The ⁶G terms of g¹¹ with Coulomb repulsion on a sphere: a test of Hund's first rule by pair counting

Eleven electrons occupy the 18 states of one l = 4 shell, without spin–orbit coupling. With n_λ the number of pairs of orbital angular momentum λ,
H = 100 n₀ + 17 n₁ + 20 n₂ − 7 n₃ − n₄ − 17 n₅ − 6 n₆ − 18 n₇ + 20 n₈,
scaled and rounded from Coulomb repulsion on a sphere's surface, less its monopole part. Bound E, the lowest of the seven ⁶G terms, and compare it with the term that Hund's rules pick.

Bounds are rounded outwards (lower ones down, upper ones up), the certificate's collected terms down, and the distance to Hund's term up. Gaps and percentages come from the printed numbers.

Hund's term ⁸K occurs once and contains the determinant with m = 4, …, −4 up and m = 4, 3 down. That has n₀ = 2/9, n₁ = 11/3, n₂ = 10/9, n₃ = 77/9, n₄ = 2, n₅ = 121/9, n₆ = 26/9, n₇ = 58/3 and n₈ = 34/9, so E(⁸K) ≈ −473.44.

Minimizing ⟨H⟩ over mean n_λ ≥ 0, under conditions that every state obeys, bounds E from below. Of the 55 pairs, spin 5/2 makes Y = n₁ + n₃ + n₅ + n₇ = S(S + 1)/2 + 3·11·9/8 = 83/2 triplets. L = 4 fixes X = 2 n₁ + 6 n₂ + 12 n₃ + 20 n₄ + 30 n₅ + 42 n₆ + 56 n₇ + 72 n₈ at 20 + 11·9·20 = 2000. So E ≥ −793.8, at n₅ = 891/26, n₆ = 27/2 and n₇ = 94/13. The squares of the charge and spin multipoles of rank k ≤ 8 can't be negative: G_k = 11 + 2 Σ R_k n_λ ≥ 0 and G′_k = 33 + 2 (Σ_(λ odd) − 3 Σ_(λ even)) R_k n_λ ≥ 0, with the 6j symbol R_k = 9(−1)^λ{4 4 λ; 4 4 k}. The seven holes form pairs too. In a channel of w = 2λ + 1 (singlet) or 3(2λ + 1) (triplet) states, reordering the operators counts h_λ = n_λ + w(1 − 2·11/18) ≥ 0 of them, so n₀ ≥ 2/9, n₁ ≥ 2, n₂ ≥ 10/9, n₃ ≥ 14/3, n₄ ≥ 2, n₅ ≥ 22/3, n₆ ≥ 26/9, n₇ ≥ 10 and n₈ ≥ 34/9. With v particles unpaired (the seniority), the quasi-spin Casimir gives n₀ = (11 − v)(9 − v)/36. The levels divide into 2 with v = 5 and 5 with v = 7, so n₀ ≤ 2/3.

Each step imposes the violated condition that raises the bound most. Only the closest runners-up are named, and bounds come from the unrounded minima.
1. G₂ = 11 + (1540 n₀ + 1309 n₁ + 883 n₂ + 334 n₃ − 230 n₄ − 665 n₅ − 791 n₆ − 392 n₇ + 784 n₈)/770 is −36.1 there. Imposing G₂ ≥ 0 gives E ≥ −592.0, at n₃ ≈ 14.20, n₄ ≈ 12.91, n₇ ≈ 27.30 and n₈ ≈ 0.589. In its place, n₈ ≥ 34/9 would give −691.2, n₁ ≥ 2 would give −727.9 and G′₆ (which was −14) would give −731.0.
2. G₄ = 11 + (2002 n₀ + 1001 n₁ − 299 n₂ − 949 n₃ − 467 n₄ + 581 n₅ + 721 n₆ − 784 n₇ + 196 n₈)/1001 is −29.8 there. Imposing G₄ ≥ 0 gives E ≥ −480.9, at n₁ ≈ 6.26, n₃ ≈ 11.48, n₅ ≈ 1.84, n₆ = 27/2 and n₇ ≈ 21.92. In its place, n₈ ≥ 34/9 would give −530.4, n₅ ≥ 22/3 would give −538.9 and G′₇ (which was −12) would give −561.6.
3. Imposing n₀ ≥ 2/9 gives E ≥ −467.0, at n₀ = 2/9, n₁ ≈ 5.96, n₃ ≈ 11.52, n₅ ≈ 2.02, n₆ = 239/18 and n₇ ≈ 21.99. In its place, n₈ ≥ 34/9 would give −472.9.
4. Imposing n₈ ≥ 34/9 gives E ≥ −458.9, at n₀ = 2/9, n₁ = 164/75, n₃ ≈ 14.73, n₅ ≈ 8.80, n₆ = 19/2, n₇ = 868/55 and n₈ = 34/9. In its place, G₃ (which was −17) would give −460.2.
5. Imposing n₂ ≥ 10/9 gives E ≥ −455.7, at n₀ = 2/9, n₁ ≈ 1.774, n₂ = 10/9, n₃ ≈ 13.596, n₅ ≈ 10.037, n₆ = 151/18, n₇ ≈ 16.093 and n₈ = 34/9. In its place, G₇ (which was −5.2) would give −456.5.
6. G₇ = 11 − (1430 n₀ − 572 n₁ − 364 n₂ + 728 n₃ − 560 n₄ + 260 n₅ − 76 n₆ + 13 n₇ − n₈)/715 is −4.35 there. Imposing G₇ ≥ 0 gives E ≥ −453.6, at n₀ = 2/9, n₁ ≈ 2.26, n₂ = 10/9, n₃ ≈ 10.95, n₄ ≈ 2.58, n₅ ≈ 11.33, n₆ ≈ 5.81, n₇ ≈ 16.97 and n₈ = 34/9. In its place, n₄ ≥ 2 would give −454.1.
Now all 25 hold. For a certificate, subtract the conditions with rounded multipliers, collect terms, and give all 55 pairs the lowest coefficient:
H ≥ H − 12.29 G₂ − 3.824 G₄ − 64.41 h₀ − 3.272 h₈ − 2.559 h₂ − 0.4784 G₇ + 12.39 (Y − 83/2) + 0.01184 (X − 2000)
≥ −690.864 + 4.318 n₀ + 4.313 n₁ + 4.317 n₂ + 4.313 n₃ + 4.317 n₄ + 4.313 n₅ + 4.317 n₆ + 4.313 n₇ + 4.317 n₈
≥ −690.864 + 55·4.313 ≥ −453.7. The unrounded certificate, which isn't printed, proves the stronger −453.6.

The best ⁶G vector in 45 determinants, with n_λ ≈ 0.28, 3.40, 1.57, 8.29, 3.10, 12.52, 4.58, 17.29, 3.97, gives E ≤ −416.4. Its excess of 37.3 over −453.7 comes from the certificate's terms (multiplier times value in the unrounded state), led by 12.29·1.53 for G₂ (50%), 3.824·2.97 for G₄ (30%), 64.41·0.0530 for h₀ (9%), 0.4784·3.58 for G₇ (5%) and 2.559·0.462 for h₂ (3%). The linear program (3 ms) leaves a gap of 65% of 57.1, that vector's distance to ⁸K. For O cubic in the fermion operators, O†O + OO† ≥ 0 has no three-body part. These T1 and T2 conditions (0.1 s) raise the bound to −437.3 (gap 37%).
So 36.1 ≤ E − E(⁸K) ≤ 57.1, with the lower bound from the run with T1 and T2, whose own certificate isn't printed. The ⁶G terms obey Hund's first rule, as is proved from step 3 on.

Lower and upper bounds on the lowest term of each of these types, measured from ⁸K:
term | how many | linear program | + T1, T2 | at most
⁶S | 1 | 49.9 | 75.2 | 117.9
⁶P | 3 | 20.0 | 39.7 | 63.6
⁶D | 5 | 20.0 | 38.4 | 60.9
⁶F | 6 | 19.9 | 37.2 | 56.0
⁶G | 7 | 19.8 | 36.1 | 57.1
⁶H | 7 | 19.7 | 35.0 | 50.1
⁶I | 7 | 19.5 | 33.7 | 53.5
⁶K | 6 | 19.5 | 33.1 | 58.3
⁶L | 5 | 19.6 | 33.7 | 54.7